Positive kernels for the spin-1 chain with Ising couplings 1/r² and short-range XX bonds

Each site n ∈ ℤ has a spin Sₙ of length 1 (ħ = 1), and

H = Σₙ Σᵣ J(r) SᶻₙSᶻₙ₊ᵣ + Σₙ [0.5 (SˣₙSˣₙ₊₁ + SʸₙSʸₙ₊₁)],

with J(r) = 1/r² for every r ≥ 1. Bound the ground-state energy per site, e, with no cut-off on the range.

Bounds are rounded outwards (lower ones down, upper ones up), and each term of a lower bound is rounded down. Gaps and percentages come from the printed numbers.

For a block of ℓ adjacent spins with total spin T, let Q(ℓ) = (Tᶻ)² ≥ 0. Summed over positions, it holds each pair at distance r < ℓ with weight 2(ℓ − r), and each (Sᶻₙ)² with weight ℓ. Since J = 1, 1/4, 1/9, 1/16, 1/25, 1/36, … is convex, the numbers a(ℓ) = [J(ℓ − 1) − 2J(ℓ) + J(ℓ + 1)]/2 are positive: a(4) = 47/3600, a(5) = 37/7200, a(6) ≈ 0.00243, a(7) ≈ 0.00129, …. Per site, the sum of a(ℓ)Q(ℓ) over ℓ ≥ 4 is ½G(0) (Sᶻₙ)² + Σᵣ G(r) SᶻₙSᶻₙ₊ᵣ, where G equals J for r ≥ 3 and continues inwards along a straight line, G(2) = 23/144, G(1) = 5/24 and G(0) = 37/144. G is called a positive kernel because this operator is nonnegative.

Taking that operator out of H leaves J − G = 19/24 at r = 1 and 13/144 at r = 2, the short-range terms, and the self-energy −(37/288) (Sᶻₙ)². This is the sum of the translates of

K = (19/48) (Sᶻ₁Sᶻ₂ + Sᶻ₂Sᶻ₃) + (13/144) Sᶻ₁Sᶻ₃ + (1/4) (Sˣ₁Sˣ₂ + Sʸ₁Sʸ₂ + Sˣ₂Sˣ₃ + Sʸ₂Sʸ₃) − (37/864) [(Sᶻ₁)² + (Sᶻ₂)² + (Sᶻ₃)²],

and so at least K's lowest level per site. The sectors of K begin at −0.921 for total Sᶻ = 0 (7 states), −0.9979 for ±1 (6), −0.228 for ±2 (3) and 217/288 ≈ 0.753 for ±3 (1). So e ≥ −0.9979.

A matrix-product state of bond dimension 24, with blocks of over 49 spins bounded piecewise by Cauchy–Schwarz, gives e ≤ −0.939. It has ⟨Q(4)⟩ = 0.14, ⟨Q(5)⟩ = 0.87, ⟨Q(6)⟩ = 0.14, ⟨Q(7)⟩ = 0.87 and ⟨Q(12)⟩ = 0.14. Its Σ a(ℓ)⟨Q(ℓ)⟩ over 4 ≤ ℓ ≤ 49 is 0.0088, which is 15% of the gap from −0.939 down to −0.9979.

Using only blocks with ℓ ≥ 6 gives G(0), …, G(4) ≈ 0.1011, 0.0889, 0.0767, 0.0644, 0.0522, so J − G ≈ 0.9111, 0.1733, 0.0467, 0.0103. Sharing each remaining term unevenly among its copies on five spins gives

K = 0.165 Sᶻ₁Sᶻ₂ + 0.29055 Sᶻ₂Sᶻ₃ + 0.29055 Sᶻ₃Sᶻ₄ + 0.165 Sᶻ₄Sᶻ₅ + 0.1 Sᶻ₁Sᶻ₃ − 0.0267 Sᶻ₂Sᶻ₄ + 0.1 Sᶻ₃Sᶻ₅ + 0.02335 Sᶻ₁Sᶻ₄ + 0.02335 Sᶻ₂Sᶻ₅ + 0.0103 Sᶻ₁Sᶻ₅ + 0.1 (Sˣ₁Sˣ₂ + Sʸ₁Sʸ₂) + 0.15 (Sˣ₂Sˣ₃ + Sʸ₂Sʸ₃) + 0.15 (Sˣ₃Sˣ₄ + Sʸ₃Sʸ₄) + 0.1 (Sˣ₄Sˣ₅ + Sʸ₄Sʸ₅) + 0.04 (Sᶻ₁)² − 0.07 (Sᶻ₂)² + 0.0094 (Sᶻ₃)² − 0.07 (Sᶻ₄)² + 0.04 (Sᶻ₅)².

The lowest sectors of K begin at −0.95332 for total Sᶻ = 0, −0.952 for ±1, −0.727 for ±2 and −0.541 for ±3. So e ≥ −0.9534 − 0.0002 (rounding of the couplings) = −0.9536.

Below, couplings that fit in a cluster are bounded by minimizing over density matrices with equal left and right marginals. The longer ones are each set to their least value, −J(r), or absorbed in a kernel that equals J at those distances. It is the straight line, or an optimized one that may hold any squares of weighted sums of 25 adjacent spins. A gap is the distance to −0.939 as a fraction of |e| ≈ 0.939.

spins | ΣJ beyond the cluster | bond by bond | gap | straight line | gap | optimized | gap | its time
3 | 0.39 | −1.330 | 42% | −0.985 | 4.9% | −0.978 | 4.2% | 0.1 s
4 | 0.28 | −1.293 | 38% | −0.983 | 4.7% | −0.976 | 3.9% | 0.2 s
5 | 0.22 | −1.154 | 23% | −0.952 | 1.4% | −0.950 | 1.2% | 0.4 s

Altogether −0.950 ≤ e ≤ −0.939. The lower bound comes from the table's optimized entry for five spins, by a separate certificate that is not printed. On five spins the optimized kernel leaves a gap of 0.011, 20 times smaller than the 0.215 from bounding far bonds one by one. The kernels there, and the uncertified means of SᶻₙSᶻₙ₊ᵣ, are:

r | J | straight-line G | optimized G | mean with the optimized G | in the trial state
0 | – | 0.101 | 0.083 | – | –
1 | 1.0 | 0.089 | 0.077 | −0.777 | −0.820
2 | 0.25 | 0.077 | 0.069 | 0.690 | 0.748
3 | 0.11 | 0.064 | 0.060 | −0.689 | −0.738
4 | 0.063 | 0.052 | 0.050 | 0.731 | 0.734